An off-centre donor in a parabolic well and a perpendicular magnetic field

The confinement has ω_z = 2, and B = 3 lies along z. In effective atomic units and without spin, H = ½(p + A)² + 2(z − 0.5)² − 1/r, with A = (−1.5y, 1.5x, 0). Enclose E, the lowest level with L_z = m = 0, in the 3D continuum.

Bounds, including intermediate ones, are rounded outwards (lower ones down, upper ones up). Gaps and percentages come from the printed numbers.

In this sector H = H₀ − 1/r with H₀ = ½p² + 1.125ρ² + 2z² − 2z + 0.5, where ρ² = x² + y². Its transverse frequency is 1.5. Its spectrum in the sector starts at E₀ = 1.5 + 0.5·2 = 2.5.

Dropping the harmonic terms leaves the Coulomb level n = 1, so E ≥ −1/2. By the diamagnetic inequality, 0.235(p + A)² − 1/r ≥ −0.5/0.47. The rest of H is at least 1.523, so E ≥ 0.459. Giving 0.26p² to the attraction puts its level n = 1 at −0.5/0.52. Then H₀ − 0.26p² starts at 2.5·√0.48 ≥ 1.732. Together, E ≥ 0.770. From above, the trial function e^(−λr) with nℓ = 1s has ⟨H⟩ = 0.5λ² − λ + 0.5 + 4.25/λ², and λ = 2 gives E ≤ 1.563.

To prove E ≥ ε, show that H − ε has no negative eigenvalue. For a share t of the kinetic energy, write H − ε = [t(p² + λ²)/2 − 1/r] + W. The bracket is diagonal in the Sturmians, which are Coulomb functions with the common exponent λ and ⟨1/r⟩ = 1. Its entries are tλn − 1, with n = radial nodes + ℓ + 1, so only the first few are negative. If W ≥ 0, then W ≥ WP(PWP)⁻¹PW for any projector P (Aronszajn), and with P on a few Sturmians that leaves a finite matrix. For one function φ, with w = ⟨s, Wφ⟩ on each Sturmian s, the determinant changes sign, so that one negative eigenvalue is lifted, if ⟨φ, Wφ⟩ + Σw²/(tλn − 1) < 0. Sturmians left out of a table have w = 0.

Take t = 0.328, λ = 2.5 and ε = 1.023. Then H₀ − 0.164p² starts at 2.5·√0.672 ≥ 2.0493. That is at least ε + tλ²/2 = 2.048, so W ≥ 0. For the single Sturmian φ with nℓ = 1s,
  Wφ = [1.68/r − 3.648 + 1.125ρ² + 2z² − 2z]φ.
The table has each operator's element between s and φ at λ = 1. By scaling, w is their sum with the weights −3.648/2.5 = −1.4592, 1.125/2.5³ = 0.072, 2/2.5³ = 0.128 and −2/2.5² = −0.32, plus 1.68 for s = φ.
s (nℓ) | overlap | ρ² | z² | z | w | tλn − 1 | w²/(tλn − 1)
1s | 1 | 2 | 1 | 0 | 0.4928 | −0.18 | −1.349
2s | −√2/2 | −3√2 | −3√2/2 | 0 | 0.4548 | 0.64 | 0.3232
2p | 0 | 0 | 0 | √2 | −0.4525 | 0.64 | 0.3199
3s | 0 | 2√3 | √3 | 0 | 0.4711 | 1.46 | 0.1520
3p | 0 | 0 | 0 | −√2/2 | 0.2263 | 1.46 | 0.03508
3d | 0 | −√6 | √6 | 0 | 0.1372 | 1.46 | 0.01289
4s | 0 | −1 | −1/2 | 0 | −0.1360 | 2.28 | 0.008112
4d | 0 | 1 | −1 | 0 | −0.05600 | 2.28 | 0.0014
The last column and ⟨φ, Wφ⟩ = 0.4928 add up to −0.0036 < 0. That lifts the bracket's only negative entry, so E ≥ 1.023.

A mixture φ = Σ c·s does better, at t = 0.32, λ = 2.5 and ε = 1.04. Then H₀ − 0.16p² starts at 2.5·√0.68 ≥ 2.0615. That covers ε + tλ²/2 = 2.04. With ⟨X⟩ for ⟨s, Xφ⟩ at λ = 2.5,
  w = ⟨s, Wφ⟩ = 1.7·n·c − 3.665⟨1⟩ + 1.125⟨ρ²⟩ + 2⟨z²⟩ − 2⟨z⟩.
s (nℓ) | c | ⟨1⟩ | ⟨ρ²⟩ | ⟨z²⟩ | ⟨z⟩ | w | tλn − 1 | w²/(tλn − 1)
1s | 20 | 8.566 | 2.881 | 1.441 | 0.4525 | 7.824 | −0.2 | −306.1
2s | −2 | −6.7670 | −5.9684 | −2.9842 | −0.96000 | 7.238 | 0.6 | 87.31
2p | 2 | 1.600 | 0.7680 | 1.152 | 5.094 | −6.084 | 0.6 | 61.69
3s | −1 | −0.2202 | 3.998 | 1.999 | 0.7838 | 2.635 | 1.4 | 4.959
3p | 0 | −0.8000 | −1.152 | −1.728 | −2.367 | 2.914 | 1.4 | 6.065
3d | 0 | 0 | −3.33876 | 3.33876 | 1.10851 | 0.7044 | 1.4 | 0.35
4s | 0 | 0.69282 | 0.52721 | 0.26361 | −0.22627 | −0.9663 | 2.2 | 0.42
4p | 0 | 0 | 0.7286 | 1.093 | −0.7334 | 4.472 | 2.2 | 9.090
4d | 0 | 0 | 0.7033 | −0.7033 | −0.4525 | 0.2896 | 2.2 | 0.038
4f | 0 | 0 | −0.9715 | 0.9715 | 0 | 0.8501 | 2.2 | 0.33
5s | 0 | 0 | −1.578 | −0.7891 | 0 | −3.353 | 3 | 3.748
5p | 0 | 0 | −0.1717 | −0.2576 | 0.4382 | −1.585 | 3 | 0.84
5d | 0 | 0 | 0.9056 | −0.9056 | 0 | −0.7924 | 3 | 0.21
5f | 0 | 0 | 0.3435 | −0.3435 | 0 | −0.3006 | 3 | 0.030
6s | 0 | 0 | 0.4525 | 0.2263 | 0 | 0.9617 | 3.8 | 0.24
6d | 0 | 0 | −0.3387 | 0.3387 | 0 | 0.2964 | 3.8 | 0.023
Here Σ cw = 127.2 and the last column sums to −130.8. Their total is negative, so E ≥ 1.04.

Now P takes all Sturmians with n ≤ N. The upper bound is Rayleigh–Ritz's in the same shells, with its own λ, and both are checked in interval arithmetic.
N | functions | λ | t | lower | upper | gap/binding | seconds, given λ
1 | 1 | 2.5 | 0.328 | 1.024 | 1.57 | 0.38 | 0.01
2 | 3 | 2 | 0.426 | 1.038 | 1.160 | 0.085 | 0.01
3 | 6 | 4 | 0.1554 | 1.0535 | 1.082 | 0.020 | 0.03
5 | 15 | 4 | 0.1547 | 1.06090 | 1.0632 | 0.0016 | 0.02
7 | 28 | 4 | 0.1546 | 1.06119 | 1.06145 | 1.8e-4 | 0.02
10 | 55 | 4 | 0.1546 | 1.061304 | 1.0613190 | 1.0e-5 | 0.04
14 | 105 | 6 | 0.074 | 1.061318123 | 1.061318148 | 1.7e-8 | 0.03
The binding energy obeys 1.438681852 ≤ E₀ − E ≤ 1.438681877, and relative gaps use its lower end. The earlier lower bounds fall short of the best upper one by 109% (free atom), 42% (diamagnetic inequality), 20% (shared kinetic energy), 2.7% (one-function projection) and 1.5% (mixture). For a host like CdTe (mass 0.1, permittivity 10) the energy unit is 27.2 meV, so this level lies about 39.1 meV below E₀ at 70.5 T.

Keeping only the lowest angular momenta, at N = 10 and the same λ, with t searched afresh:
max ℓ | its weight in ψ at N = 14 (uncertified) | lower | upper
0 | 0.8900 | 1.020 | 1.38
1 | 0.1091 | 1.06071 | 1.0662
2 | 6.8e-4 | 1.06090 | 1.0625
3 | 1.8e-4 | 1.06120 | 1.06144
4 | 1.4e-5 | 1.061299 | 1.0613202

The best Ritz function's moments (uncertified), with the first trial's in brackets, are ⟨1/r⟩ ≈ 1.66 (2.00), ⟨ρ²⟩ ≈ 0.484 (0.500), ⟨z²⟩ ≈ 0.315 (0.250) and ⟨z⟩ ≈ 0.318 (0).

Varying a factor on the confining frequencies:
factor | E₀ | binding at least | at most
0.3 | 1.8 | 1.3515 | 1.3516
0.7 | 2.2 | 1.4259 | 1.4261
1 | 2.5 | 1.4386 | 1.4387
1.4 | 2.9 | 1.4356 | 1.4357
So the binding energy isn't monotonic in it.

The sector's lowest level of H + gz is concave in g, and its slope is the mean ⟨z⟩. So the chords between lower bounds at ±g and E ≤ 1.061318148 enclose that mean.
g | lower at g | lower at −g | mean ≥ | ≤
0.6 | 1.220221725 | 0.835430715 | 0.26 | 0.38
0.06 | 1.080081187 | 1.041887356 | 0.312 | 0.324
0.006 | 1.063224334 | 1.059405237 | 0.3176 | 0.3189